Casimir bounds for Ni₇Cr₂ as a 9-site fragment of the kagome lattice

Sites 1…6, 9 are Ni²⁺ (s = 1); sites 7, 8 are Cr³⁺ (s = 3/2). H = Σ J Sᵢ·Sⱼ over 11 bonds (model values, cm⁻¹):
J = 20 on 6–7
J = 12 on 7–8
J = 4 on 1–2, 1–3, 2–3, 3–5, 3–6, 4–5, 4–9, 5–6, 5–9
Bound E₀, the lowest of its 34,992 energies, by splitting H into solvable pieces.

Bounds are rounded outwards (lower ones down, upper ones up). Gaps, the slack and its shares come from the printed numbers.

If H is a sum of pieces, E₀ is at least the sum of their lowest eigenvalues. S(A) sums the spins on the sites A, so S(A)² = Σ s(s+1) + 2Σ Sᵢ·Sⱼ. Two such spins of sizes a and b, coupled to c (written a ⊗ b → c), have S(A)·S(B) = [c(c+1) − a(a+1) − b(b+1)]/2. Images are under the 8 symmetries generated by (4 9), (1 2) and (1 4)(2 9)(3 5).

Minimizing each bond, E₀ ≥ −9×4×1×(1 + 1) − 20×1×(3/2 + 1) − 12×(3/2)×(3/2 + 1) = −167. That would need S₃·S(1,2,5,6) = −4×2 = −8, below its minimum −5.

A star is a site with some of its neighbours. A linear program shares the couplings among stars:
  2 S₃·S(1,2,5) ≥ −2×1×(3 + 1) = −8; likewise S₅·S(3,4,9)
  2 S₁·S(2,3) ≥ −2×1×(2 + 1) = −6; likewise S₂·S(1,3), S₄·S(5,9) and S₉·S(4,5)
  4 S₆·S(3,7) ≥ −4×1×(5/2 + 1) = −14; likewise S₆·S(5,7)
  12 S₇·S(6,8) ≥ −12×(3/2)×(5/2 + 1) = −63
Pairs in several pieces get their full J: 2×2 = 4 on 1–2, 1–3, 3–5; 12 + 2×4 = 20 on 6–7 (and pairs equivalent by symmetry). So E₀ ≥ −2×8 − 4×6 − 2×14 − 63 = −131. No weights do better: ⟨Sᵢ·Sⱼ⟩ = −2 on 1–2, 3–5, 4–9; −1 on 1–3, 2–3, 3–6, 4–5, 5–6, 5–9; −2.5 on 6–7; −2.75 on 7–8 obeys all such inequalities at this energy. But it makes S(1,2,3)² = 6 + 2×(−2 − 2×1) = −2, below its minimum 0.

Adding triangles:
  2 S(1,2,3)² ≥ 0; likewise S(4,5,9)²
  2 S(3,5,6)² ≥ 0
  12 S₇·S(6,8) ≥ −12×(3/2)×(5/2 + 1) = −63
  8 S₆·S₇ ≥ −8×1×(3/2 + 1) = −20
Pairs in several pieces get their full J: 12 + 8 = 20 on 6–7 (and pairs equivalent by symmetry). Subtract the squares' s(s+1) terms, 18×2 = 36. So E₀ ≥ −63 − 20 − 36 = −119.

S(A)², S(B)² and S(A)·S(B) commute, so mixed pieces are solvable too, bonded or not:
  (8/5) S₃·S(1,2,5,6) + (11/40) S(1,2,5,6)² is least at 1 ⊗ 2 → 1: (8/5)×(−3) + (11/40)×6 = −63/20 [2 images]
  −(1/4) S(6,7)·S(1,2,3) + (7/5) S(6,7)² + (3/40) S(1,2,3)² is least at 1/2 ⊗ 0 → 1/2: −(1/4)×0 + (7/5)×(3/4) + (3/40)×0 = 21/20 [2 images]
  −(11/20) S₃·S(4,7,9) + (1/8) S(4,7,9)² is least at 1 ⊗ 3/2 → 5/2: −(11/20)×(3/2) + (1/8)×(15/4) = −57/160 [2 images]
  −(3/10) S₆·S(1,2,3) + (29/40) S(1,2,3)² is least at 1 ⊗ 0 → 1: −(3/10)×0 + (29/40)×0 = 0 [2 images]
  (12/5) S₆·S(3,5,7) + (2/5) S(3,5,7)² is least at 1 ⊗ 5/2 → 3/2: (12/5)×(−7/2) + (2/5)×(35/4) = −49/10
  (4/5) S₃·S(1,2) + (4/5) S(1,2)² is least at 1 ⊗ 1 → 0: (4/5)×(−2) + (4/5)×2 = 0 [2 images]
  12 S₇·S(6,8) ≥ −12×(3/2)×(5/2 + 1) = −63
Pairs in several pieces get their full J: 8/5 + 29/20 + 11/20 + 1/4 + 3/20 = 4 on 1–2; 8/5 + 29/20 + 4/5 + 3/20 = 4 on 1–3; 11/20 − 11/20 = 0 on 1–5; 11/20 − 1/4 − 3/10 = 0 on 1–6; 1/4 − 1/4 = 0 on 1–7; 2×8/5 + 4/5 = 4 on 3–5; 12/5 + 8/5 + 11/20 − 1/4 − 3/10 = 4 on 3–6; 4/5 − 1/4 − 11/20 = 0 on 3–7; 12 + 2×14/5 + 12/5 = 20 on 6–7 (and pairs equivalent by symmetry). Subtract the squares' s(s+1) terms, (143/10)×2 + (69/20)×(15/4) = 3323/80. So E₀ ≥ −2×63/20 + 2×21/20 − 2×57/160 − 49/10 − 63 − 3323/80 = −2287/20.

Any state's mean energy bounds E₀ from above. A collinear state with 3, 4, 7 down frustrates 1–2, 5–6, 5–9 and gives −30 − 27 − 6×4 + 3×4 = −69. In a coupled state Sᵢ acts as gᵢS(A) (projection theorem), with g = 1 at first. Joining A to B adds the energy K times the product S(A)·S(B), where K = Σ J gᵢgⱼ over the bonds between them:
  Align S(6,8) to 5/2: g = 2/5 for s = 1 and 3/5 for s = 3/2.
  S₁ with S₂, 1 ⊗ 1 → 1: product (2 − 2 − 2)/2 = −1, K = 4, energy −4; g scales by 1/2 and 1/2.
  S₄ with S₅, 1 ⊗ 1 → 1: product (2 − 2 − 2)/2 = −1, K = 4, energy −4; g scales by 1/2 and 1/2.
  S(4,5) with S₉, 1 ⊗ 1 → 0: product (0 − 2 − 2)/2 = −2, K = 2×4×(1/2) = 4, energy −8.
  S(6,8) with S₇, 5/2 ⊗ 3/2 → 1: product (2 − 8.75 − 3.75)/2 = −5.25, K = 20×(2/5) + 12×(3/5) = 15.2, energy −79.8; g scales by (8.75 − 5.25)/2 = 7/4 and −3/4.
  S(1,2) with S(6,7,8), 1 ⊗ 1 → 2: product (6 − 2 − 2)/2 = 1, K = 0, energy 0; g scales by 1/2 and 1/2.
  S(1,2,6,7,8) with S₃, 2 ⊗ 1 → 1: product (2 − 6 − 2)/2 = −3, K = 2×4×(1/4) + 4×(7/20) = 3.4, energy −10.2.
So E₀ ≤ −2×4 − 8 − 79.8 − 10.2 = −106, with S = 1 carried by S(1,2,3,6,7,8).

method | certified E₀ | relative gap to −108.57
11 bonds | ≥ −167.00 | 54%
+ 31 stars | ≥ −131.00 | 21%
+ 3 triangles | ≥ −119.00 | 9.6%
12 pieces as above | ≥ −114.35 | 5.3%
best mixed pieces found (0.2 s) | ≥ −114.21 | 5.2%
SDP, ⟨O†O⟩ ≥ 0 for O linear in the spins (14 moments, <0.1 s) | ≥ −135.78 | 25%
SDP, O quadratic (186 moments, <0.1 s) | ≥ −109.52 | 0.88%
collinear | ≤ −69.00 | 36%
coupled | ≤ −106.00 | 2.4%
diagonalization (blocks ≤ 1100, 1 s) | −108.58 to −108.57 | 0

Uncertified ⟨Sᵢ·Sⱼ⟩, averaged over images, in the ground state (coupled state in brackets): −1.00 (−1.00) on 1–2, −0.89 (−0.88) on 1–3, −0.72 (0.00) on 3–5, −0.39 (−0.53) on 3–6, −2.24 (−2.10) on 6–7, −2.97 (−3.15) on 7–8. The last split's slack, −108.57 + 114.35 = 5.78, divides among its pieces by how far their means in that state (from unrounded correlations) exceed their minima:
piece | mean | minimum | share with images
−0.25 S(6,7)·S(1,2,3) + 1.4 S(6,7)² + 0.075 S(1,2,3)² | 1.83 | 1.05 | 27%
1.6 S₃·S(1,2,5,6) + 0.275 S(1,2,5,6)² | −2.69 | −3.15 | 16%
2.4 S₆·S(3,5,7) + 0.4 S(3,5,7)² | −4.00 | −4.9 | 16%
−0.55 S₃·S(4,7,9) + 0.125 S(4,7,9)² | 0.05 | −57/160 | 14%
−0.3 S₆·S(1,2,3) + 0.725 S(1,2,3)² | 0.33 | 0 | 11%
12 S₇·S(6,8) | −62.43 | −63 | 10%
0.8 S₃·S(1,2) + 0.8 S(1,2)² | 0.17 | 0 | 6%

Diagonalization finds S = 1 for the ground state. It puts other total spins, led by 0, above −106.71, so at least 1.86 cm⁻¹ higher.